H₅⁴⁺ as a trigonal bipyramid: a lower bound from the local energy, built term by term

An electron moves around these fixed nuclei, with positions (x, y, z) in bohr:
  1: charge 1 at (0.58, 0, 0)
  2: charge 1 at (−0.29, 0.5, 0)
  3: charge 1 at (−0.29, −0.5, 0)
  4: charge 1 at (0, 0, 0.82)
  5: charge 1 at (0, 0, −0.82)
E is the ground-state energy. In atomic units, without the constant repulsion between the nuclei, H = −∇²/2 + V, where V is the sum over the nuclei of −(charge)/(distance from the nucleus). Write Δ for ∇².
A variational calculation with many Gaussians gives E ≈ −4.6801 (computed). The task is to prove a lower bound without a basis set.

Terms that are alike share a coefficient, and are written as sums:
  Σ is over all the nuclei
  Σ_A is over nuclei 1, 2 and 3
  Σ_B is over nuclei 4 and 5
  Σ_K is over the pairs (1, 2), (1, 3) and (2, 3), 1.0 apart
  Σ_L is over the pairs (1, 4), (1, 5), (2, 4), (2, 5), (3, 4) and (3, 5), 1.0 apart
  Σ_U is over the triples (1, 2, 4), (1, 2, 5), (1, 3, 4), (1, 3, 5), (2, 3, 4) and (2, 3, 5)
Inside a sum, a, b and d are the electron's distances from the first, second and third nucleus. So |∇a| = 1 and Δa = 2/a, and c = ∇a·∇b is the cosine of the angle between the directions to the two nuclei. Also r² = x² + y² + z².

The local energy of φ = exp(−S) is
  W = Hφ/φ = V + ΔS/2 − |∇S|²/2.
For any state ψ, integration by parts gives ⟨ψ|H − W|ψ⟩ = ∫|∇ψ − ψ∇φ/φ|²/2 ≥ 0, so E ≥ inf W (Barta's inequality). Here S must be finite inside the region. It may have cusps, but no kink across a surface, which would add a delta function to W. W is concave in the coefficients of S, so optimizing them is a convex problem with one constraint for each configuration, and only a few constraints are active. Adding a multiple of f to S changes W at the rate Δf/2 − ∇S·∇f. It can raise the best bound by at most its coefficient times the sum of these rates, weighted by the active constraints' Lagrange multipliers. Limits are for ε → 0⁺. Where W diverges, the constraint is that its leading coefficient is not negative, and the rates are those of that coefficient. The rates use the printed coefficients. Multipliers and optimized values are only computed. The multipliers add up to 1, apart from those where W diverges, and negligible ones are left out. “Proved” means that W ≥ the bound was verified for all configurations by interval arithmetic on boxes, with 1/r as a coordinate far away, and with each pole bounded through its coefficient. Proved bounds are rounded down, and the gaps and their percentages come from the bounds and E as printed.

Start with S = α Σ_A(a) + β Σ_B(a), a product of orbitals on all the nuclei. W's poles at the nuclei must not be negative, so α ≥ 1 and β ≥ 1. But far away all the ∇a are parallel, so |∇S|² tends to at least 25, and the best bound is only −25/2. S needs each cusp only near its own nucleus.

Each new term comes from a scan of simple ones, with additive constants sized from the variational calculation. Every candidate in turn is added, with all the coefficients roughly optimized, and one is picked by how close its bound comes to the computed E, with a penalty for a long formula. The other candidates shown are sampled afterwards, favouring those that gain, but leaving out any that beat it or nearly tie. Pairs of the candidates shown are tried too, though some may be skipped. A pair is kept only if it looks clearly better than those tried that include the term picked and have no tiny coefficient. The search also tries dropping a term that it added earlier, or changing any additive constant in it. These tries are reported only when they are adopted.

Round 1. About 130 candidates are tried for a term γf, including these:
  f = Σ_L(b/(1 + a)), Δf = Σ_L(2/(b(1 + a)) − 2b/(a(1 + a)²) − 2c/(1 + a)² + 2b/(1 + a)³).
  f = ln(Σ(1/(2 + a)²)), for which, with m for the sum, ∇m = Σ((−2/(2 + a)³)∇a), Δm = Σ(6/(2 + a)⁴ − 4/(a(2 + a)³)) and Δf = Δm/m − |∇m|²/m².
  f = Σ_L(1/(a + b)), Δf = Σ_L(−2/(a(a + b)²) − 2/(b(a + b)²) + 4(1 + c)/(a + b)³).
  f = ln(2 + r²), Δf = 6/(2 + r²) − 4r²/(2 + r²)².
  f = ln(Σ(exp(−1.2a))), for which, with m for the sum, ∇m = Σ((−1.2 exp(−1.2a))∇a), Δm = Σ((1.44 − 2.4/a) exp(−1.2a)) and Δf = Δm/m − |∇m|²/m².
  f = Σ_L(ln(a² + b²)), Δf = Σ_L(12/(a² + b²) − 4a²/(a² + b²)² − 4b²/(a² + b²)² − 8abc/(a² + b²)²).
With all the coefficients optimized again:
  f | best γ | bound
  Σ_L(b/(1 + a)) | −0.64 | −5.76
  ln(Σ(1/(2 + a)²)) | −3.4 | −5.01
  Σ_L(1/(a + b)) | −0.44 | −8.19
  ln(2 + r²) | no gain (meaning under about 1% of what is left to gain)
  ln(Σ(exp(−1.2a))) | −1.7 | −4.79
  Σ_L(ln(a² + b²)) | no gain
Keep ln(Σ(exp(−1.2a))), so that S = α Σ_A(a) + β Σ_B(a) + γ ln(Σ(exp(−1.2a))).
With γ = −1.7, β = 0.021 and α = 0.163, E ≥ −4.792 is proved, which leaves a gap of 0.11 to the computed E.
At the optimum, the active constraints are:
  (1) (−0.5, 0, 0.35), 0.65 from nuclei 2 and 3: multiplier 0.68
  (2) (−0.44, 0.76, 0), 0.30 from nucleus 2: multiplier 0.28
  (3) (0, 0, 0.97), 0.15 from nucleus 4: multiplier 0.03
  (4) (0, 0, 0.3), 0.52 from nucleus 4: multiplier 0.01

Round 2. About 100 candidates are tried for a term δf, including these:
  f = ln(Σ(1/(3 + a²))), for which, with m for the sum, ∇m = Σ((−2a/(3 + a²)²)∇a), Δm = Σ(8a²/(3 + a²)³ − 6/(3 + a²)²) and Δf = Δm/m − |∇m|²/m².
  f = Σ_A(1/(0.2 + a²)), Δf = Σ_A(8a²/(0.2 + a²)³ − 6/(0.2 + a²)²).
  f = Σ_A(a²/(1 + a)), Δf = Σ_A(6/(1 + a) − 6a/(1 + a)² + 2a²/(1 + a)³).
  f = Σ_K((a − b)²/(a + b)²), Δf = Σ_K(4(a − b)/(a(a + b)²) − 4(a − b)/(b(a + b)²) + 4(1 − c)/(a + b)² − 4(a − b)²/(a(a + b)³) − 4(a − b)²/(b(a + b)³) + 12(1 + c)(a − b)²/(a + b)⁴).
  f = Σ_L(ln(a² + b²)).
  f = Σ_A(√(0.5 + a²)), Δf = Σ_A(3/√(0.5 + a²) − a²/((0.5 + a²)√(0.5 + a²))).
With all the coefficients optimized again:
  f | rates at (1), (2), (3), (4) | weighted sum | best δ | bound
  ln(Σ(1/(3 + a²))) | −0.22, 0.30, 0.27, −0.64 | −0.064 | −1.0 | −4.760
  Σ_A(1/(0.2 + a²)) | 6.0, −0.65, 7.0, 0.43 | 4.1 | 0.018 | −4.751
  Σ_A(a²/(1 + a)) | 0.94, −1.1, −2.4, 3.1 | 0.29 | 0.22 | −4.737
  Σ_K((a − b)²/(a + b)²) | 1.7, 0.42, 0.46, 4.2 | 1.3 | 0.013 | −4.774
  Σ_L(ln(a² + b²)) | 2.7, −12, −11, 25 | −1.6 | −0.0014 | −4.788
  Σ_A(√(0.5 + a²)) | 1.1, −1.3, −2.6, 3.4 | 0.34 | 0.20 | −4.732
Keep Σ_A(√(0.5 + a²)), so that S = α Σ_A(a) + β Σ_B(a) + γ ln(Σ(exp(−1.2a))) + δ Σ_A(√(0.5 + a²)).
With δ = 0.2, γ = −1.86, β = −0.03 and α = −0.005, E ≥ −4.734 is proved, which leaves a gap of 0.054.
At the optimum, the active constraints are:
  (1) (0, 0, 0.1), 0.59 from nuclei 1, 2 and 3: multiplier 0.38
  (2) (0, 0, 1.2), 0.38 from nucleus 4: multiplier 0.35
  (3) (−0.75, 0, 0.4), 0.79 from nuclei 2 and 3: multiplier 0.2
  (4) (−0.37, 0.65, 0), 0.17 from nucleus 2: multiplier 0.07

Round 3. About 90 candidates are tried for a term ηf, including these:
  f = Σ_L(ab/(0.2 + a + b)), Δf = Σ_L(2a/(b(0.2 + a + b)) + 2b/(a(0.2 + a + b)) + 2c/(0.2 + a + b) − 2a(2 + c)/(0.2 + a + b)² − 2b(2 + c)/(0.2 + a + b)² + 4ab(1 + c)/(0.2 + a + b)³).
  f = Σ_L(a/(0.2 + b)), Δf = Σ_L(2/(a(0.2 + b)) − 2a/(b(0.2 + b)²) − 2c/(0.2 + b)² + 2a/(0.2 + b)³).
  f = Σ_A(1/(2 + a²)), Δf = Σ_A(8a²/(2 + a²)³ − 6/(2 + a²)²).
  f = Σ_K(ln(0.2 + (a − b)²)), Δf = Σ_K(4(a − b)/(a(0.2 + (a − b)²)) − 4(a − b)/(b(0.2 + (a − b)²)) + 4(1 − c)/(0.2 + (a − b)²) + 8(a − b)²(c − 1)/(0.2 + (a − b)²)²).
  f = Σ_K(1/(a² + b²)), Δf = Σ_K(−12/(a² + b²)² + 8a²/(a² + b²)³ + 8b²/(a² + b²)³ + 16abc/(a² + b²)³).
  f = Σ_L((a − b)⁴), Δf = Σ_L(8(a − b)³/a − 8(a − b)³/b + 24(1 − c)(a − b)²).
  f = (x³ − 3xy²)/(2 + r²)², Δf = −36x³/(2 + r²)³ + 108xy²/(2 + r²)³ + 24r²x³/(2 + r²)⁴ − 72r²xy²/(2 + r²)⁴.
With all the coefficients optimized again:
  f | rates at (1), (2), (3), (4) | weighted sum | best η | bound
  Σ_L(ab/(0.2 + a + b)) | 2.7, −3.2, −2.0, 2.0 | −0.35 | −0.027 | −4.727
  Σ_L(a/(0.2 + b)) | 9.0, 2.8, −0.24, 3.8 | 4.6 | 0.00092 | −4.728
  Σ_A(1/(2 + a²)) | −1.29, 1.05, 0.377, 0.0656 | −0.043 | −0.031 | −4.731
  Σ_K(ln(0.2 + (a − b)²)) | 44, 8.5, 2.9, −13 | 19 | 0.0014 | −4.718
  Σ_K(1/(a² + b²)) | −24, 3.1, 4.8, 6.3 | −6.6 | −0.0013 | −4.729
  Σ_L((a − b)⁴) | 3.7, −14, 1.4, −21 | −4.7 | −0.0065 | −4.709
  (x³ − 3xy²)/(2 + r²)² | 0, 0, 0.59, −0.79 | 0.063 | no gain
Keep Σ_L((a − b)⁴), so that S = α Σ_A(a) + β Σ_B(a) + γ ln(Σ(exp(−1.2a))) + δ Σ_A(√(0.5 + a²)) + η Σ_L((a − b)⁴).
With η = −0.007, δ = 0.25, γ = −1.78, β = −0.03 and α = −0.0174, E ≥ −4.71 is proved, which leaves a gap of 0.030.
At the optimum, the active constraints are:
  (1) (−0.94, 0, 0), 0.82 from nuclei 2 and 3: multiplier 0.39
  (2) (0, 0, 0.35), 0.47 from nucleus 4: multiplier 0.29
  (3) (0.24, 0.42, 0.87), 0.49 from nucleus 4: multiplier 0.2
  (4) (−0.43, 0.52, 0), 0.14 from nucleus 2: multiplier 0.12

Round 4. About 90 candidates are tried for a term ζf, including these:
  f = Σ_K(ln(a² + b²)), Δf = Σ_K(12/(a² + b²) − 4a²/(a² + b²)² − 4b²/(a² + b²)² − 8abc/(a² + b²)²).
  f = 1/Σ(a), for which, with m for the sum, ∇m = Σ((1)∇a), Δm = Σ(2/a) and Δf = 2|∇m|²/m³ − Δm/m².
  f = Σ_A(1/(2 + a²)).
  f = Σ_K(ln(0.2 + (a − b)²)).
  f = 1/(2 + r²), Δf = 8r²/(2 + r²)³ − 6/(2 + r²)².
With all the coefficients optimized again:
  f | rates at (1), (2), (3), (4) | weighted sum | best ζ | bound
  Σ_K(ln(a² + b²)) | −6.0, 11, −6.1, −2.5 | −0.67 | −0.0011 | −4.7086
  1/Σ(a) | 0.221, −0.433, 0.205, 0.00532 | 0.0023 | no gain
  Σ_A(1/(2 + a²)) | 0.53, −0.91, 0.67, −0.19 | 0.054 | 0.054 | −4.7073
  Σ_K(ln(0.2 + (a − b)²)) | 2.8, 33, 2.5, −19 | 8.9 | 0.00090 | −4.7049
  1/(2 + r²) | 0.27, −0.52, 0.27, 0.058 | 0.015 | 0.063 | −4.7086
Keep Σ_K(ln(0.2 + (a − b)²)), so that S = α Σ_A(a) + β Σ_B(a) + γ ln(Σ(exp(−1.2a))) + δ Σ_A(√(0.5 + a²)) + η Σ_L((a − b)⁴) + ζ Σ_K(ln(0.2 + (a − b)²)).
With ζ = 0.0008, η = −0.005, δ = 0.25, γ = −1.823, β = −0.045 and α = −0.026, E ≥ −4.706 is proved, which leaves a gap of 0.026.
At the optimum, the active constraints are:
  (1) (−0.55, 0, 0.63), 0.58 from nucleus 4: multiplier 0.76
  (2) (−0.15, 0.25, 0), 0.29 from nucleus 2: multiplier 0.14
  (3) (−0.4, 0.52, 0), 0.11 from nucleus 2: multiplier 0.06
  (4) (−0.9, 0.3, 0), 0.64 from nucleus 2: multiplier 0.04

Round 5. About 90 candidates are tried for a term κf, including these:
  f = Σ_L(ln(a² + b²)).
  f = Σ_L(1/(2 + ab)), Δf = Σ_L(−2a/(b(2 + ab)²) − 2b/(a(2 + ab)²) − 2c/(2 + ab)² + 2a²/(2 + ab)³ + 2b²/(2 + ab)³ + 4abc/(2 + ab)³).
  f = Σ_K(1/(0.2 + ab)), Δf = Σ_K(−2a/(b(0.2 + ab)²) − 2b/(a(0.2 + ab)²) − 2c/(0.2 + ab)² + 2a²/(0.2 + ab)³ + 2b²/(0.2 + ab)³ + 4abc/(0.2 + ab)³).
  f = Σ_U(abd/(a + b + d)²).
With all the coefficients optimized again:
  f | rates at (1), (2), (3), (4) | weighted sum | best κ | bound
  Σ_L(ln(a² + b²)) | −5.4, 19, −4.0, −11 | −2.1 | −0.00094 | −4.7038
  Σ_L(1/(2 + ab)) | 0.576, −1.95, −2.63, 1.35 | 0.061 | 0.11 | −4.6987
  Σ_K(1/(0.2 + ab)) | 6.4, −19, −78, 8.5 | −2.1 | −0.00087 | −4.7044
  Σ_U(abd/(a + b + d)²) | −0.43, 1.0, 4.9, −0.72 | 0.078 | 0.022 | −4.7043
Keep Σ_L(1/(2 + ab)), so that S = α Σ_A(a) + β Σ_B(a) + γ ln(Σ(exp(−1.2a))) + δ Σ_A(√(0.5 + a²)) + η Σ_L((a − b)⁴) + ζ Σ_K(ln(0.2 + (a − b)²)) + κ Σ_L(1/(2 + ab)).
With κ = 0.11, ζ = 0.0015, η = −0.005, δ = 0.23, γ = −1.883, β = −0.023 and α = 0.001, E ≥ −4.6995 is proved, which leaves a gap of 0.019.
At the optimum, the active constraints are:
  (1) (−0.5, 0.04, 0.62), 0.54 from nucleus 4: multiplier 0.64
  (2) (−0.21, 0.18, 0), 0.33 from nucleus 2: multiplier 0.16
  (3) (−1.2, 1.2, 0), 1.1 from nucleus 2: multiplier 0.07
  (4) (−0.67, 0.26, 0), 0.45 from nucleus 2: multiplier 0.07
  (5) (−0.35, 0.6, 0), 0.12 from nucleus 2: multiplier 0.06

Round 6. About 80 candidates are tried for a term νf, including these:
  f = 1/Σ(1/(0.3 + a)), for which, with m for the sum, ∇m = Σ((−1/(0.3 + a)²)∇a), Δm = Σ(2/(0.3 + a)³ − 2/(a(0.3 + a)²)) and Δf = 2|∇m|²/m³ − Δm/m².
  f = z²/(2 + r²)², Δf = 2/(2 + r²)² − 28z²/(2 + r²)³ + 24r²z²/(2 + r²)⁴.
  f = Σ_A(1/(2 + a²)).
  f = Σ_B(√(0.2 + a²)), Δf = Σ_B(3/√(0.2 + a²) − a²/((0.2 + a²)√(0.2 + a²))).
With all the coefficients optimized again:
  f | rates at (1), (2), (3), (4), (5) | weighted sum | best ν | bound
  1/Σ(1/(0.3 + a)) | −0.0812, 0.181, −0.407, −0.0715, 1.08 | 0.0083 | no gain
  z²/(2 + r²)² | −0.17, 0.23, 0.042, 0.16, 0.16 | −0.048 | −0.072 | −4.6962
  Σ_A(1/(2 + a²)) | 0.27, −1.2, 0.96, −0.018, −0.056 | 0.043 | 0.079 | −4.6960
  Σ_B(√(0.2 + a²)) | 0.20, 2.0, −3.6, −0.43, −0.79 | 0.12 | 0.062 | −4.6946
Keep Σ_B(√(0.2 + a²)), so that S = α Σ_A(a) + β Σ_B(a) + γ ln(Σ(exp(−1.2a))) + δ Σ_A(√(0.5 + a²)) + η Σ_L((a − b)⁴) + ζ Σ_K(ln(0.2 + (a − b)²)) + κ Σ_L(1/(2 + ab)) + ν Σ_B(√(0.2 + a²)).
With ν = 0.06, κ = 0.1, ζ = 0.0015, η = −0.005, δ = 0.228, γ = −1.875, β = −0.079 and α = 0.001, E ≥ −4.6951 is proved, which leaves a gap of 0.015.

In all, S = 0.001 Σ_A(a) − 0.079 Σ_B(a) − 1.875 ln(Σ(exp(−1.2a))) + 0.228 Σ_A(√(0.5 + a²)) − 0.005 Σ_L((a − b)⁴) + 0.0015 Σ_K(ln(0.2 + (a − b)²)) + 0.1 Σ_L(1/(2 + ab)) + 0.06 Σ_B(√(0.2 + a²))
gives E ≥ −4.6951. The gap is 0.32% of the binding energy, −E.